Three different atoms in a one-dimensional trap

Atoms A, B and C of masses 6, 1 and 1 move on a continuous line, each in a harmonic trap with ħ = ω = 1. Pairs repel by gδ(x − x′), with g(AB) = 0.5, g(AC) = 3 and g(BC) = 5. E is the lowest level of even parity of the internal motion, without the centre of mass's ½.

Bounds are rounded outwards (lower ones down, upper ones up). Gaps come from the printed numbers.

In mass-scaled coordinates this is a plane oscillator, where a pair of reduced mass μ makes a δ line of strength γ = g√μ: 0.5√(6/7) = 0.46291 for AB, 3√(6/7) = 2.7775 for AC and 5√(1/2) = 3.5355 for BC. Each ordering fills a wedge of angle φ, with cos²φ = (6/7) × (6/7)/6² = 1/49 (81.79°) for BAC, cos²φ = (6/7) × (1/2)/1² = 3/7 (49.11°) for ABC and cos²φ = (6/7) × (1/2)/1² = 3/7 (49.11°) for ACB. Free levels are 1, 3, 3, 3, 5, 5, 5, 5, …, and hard cores on all three pairs give 1 + 180°/81.79° in BAC, so 1 ≤ E ≤ 3.201.

In the free state with (0, 0) quanta along and across AB, √π V = 0.46291 + 2.7775 + 3.5355 ≈ 6.776, so first order estimates 1 + 6.776/√π = 4.823, beyond even the hard-core value.

Weinstein weakens each line by letting it act on only n Hermite modes. With G their free resolvent, each negative eigenvalue of 1/γ + G(ε) is a level lifted above ε. Take ε = 2.16 and the mode exp(−x²/2), which leaves 1.66 for the motion across. On one line G = Γ(−0.58)/2Γ(−0.08) = 0.1382. Between lines √π G = Σⱼ C(2j, j) 4⁻ʲ cos²ʲφ/(2j + 1 − ε):
AB and AC: −1/1.16 + (1/98)/0.84 + (3/19208)/2.84 + 2.66×10⁻⁶/4.84 + 4.74×10⁻⁸/6.84 + …, so the whole series gives G = −0.4795
AB and BC: −1/1.16 + (3/14)/0.84 + (27/392)/2.84 + (135/5488)/4.84 + 0.00922/6.84 + …, so G = −0.3248
AC and BC: −1/1.16 + (3/14)/0.84 + (27/392)/2.84 + (135/5488)/4.84 + 0.00922/6.84 + …, so G = −0.3248.
On AB, AC and BC, 1/γ + G = [[2.1602 + 0.1382, −0.4795, −0.3248], [−0.4795, 0.3600 + 0.1382, −0.3248], [−0.3248, −0.3248, 0.2828 + 0.1382]], with eigenvalues −0.0057, 0.777 and 2.45. Of one free level under 2.16, none can stay, so E ≥ 2.16. At 2.21, [[2.342, −0.459, −0.295], [−0.459, 0.542, −0.295], [−0.295, −0.295, 0.465]] lifts zero of one, too few.

Rayleigh–Ritz with polynomials in each wedge's polar coordinates gives upper bounds. Gaps are relative to the shift from 1, about 1.34.
n | trial functions | lower | upper | gap | time
1 | 7 | 2.16 | 2.39 | 17% | 0.12 s
2 | 19 | 2.326 | 2.347 | 1.6% | 0.15 s
4 | 61 | 2.3411 | 2.3450 | 0.29% | 0.15 s
8 | 127 | 2.3438 | 2.3449 | 0.082% | 0.16 s
16 | 271 | 2.34456 | 2.34488 | 0.024% | 0.51 s
32 | 433 | 2.34477 | 2.34488 | 0.0082% | 1.1 s
So 2.34477 ≤ E ≤ 2.34488. Eight modes give 2.126 without AB (whose trial ⟨V⟩ is 0.176), 1.874 without AC (whose trial ⟨V⟩ is 0.145) and 1.885 without BC (whose trial ⟨V⟩ is 0.107).

The same methods enclose the other low levels of this symmetry.
level | free | bounds (lower at n = 8) | all cores hard
second | 3 | [3.635773, 3.635793] | 1 + 180°/49.11° ≈ 4.665 in ABC
third | 3 | [3.91957, 3.91979] | 1 + 180°/49.11° ≈ 4.665 in ACB
fourth | 3 | [4.2607, 4.2635] | 3 + 180°/81.79° ≈ 5.201 in BAC
fifth | 5 | [5.052836, 5.052837] | 1 + 360°/81.79° ≈ 5.402 in BAC
sixth | 5 | [5.593636, 5.593696] | 3 + 180°/49.11° ≈ 6.665 in ABC

Scaling all couplings:
g(AB), g(AC), g(BC) | lower at n = 16 | upper
0.05, 0.3, 0.5 | 1.332118 | 1.332130
0.25, 1.5, 2.5 | 2.02221 | 2.02242
1, 6, 10 | 2.61838 | 2.61871
5, 30, 50 | 3.04420 | 3.04436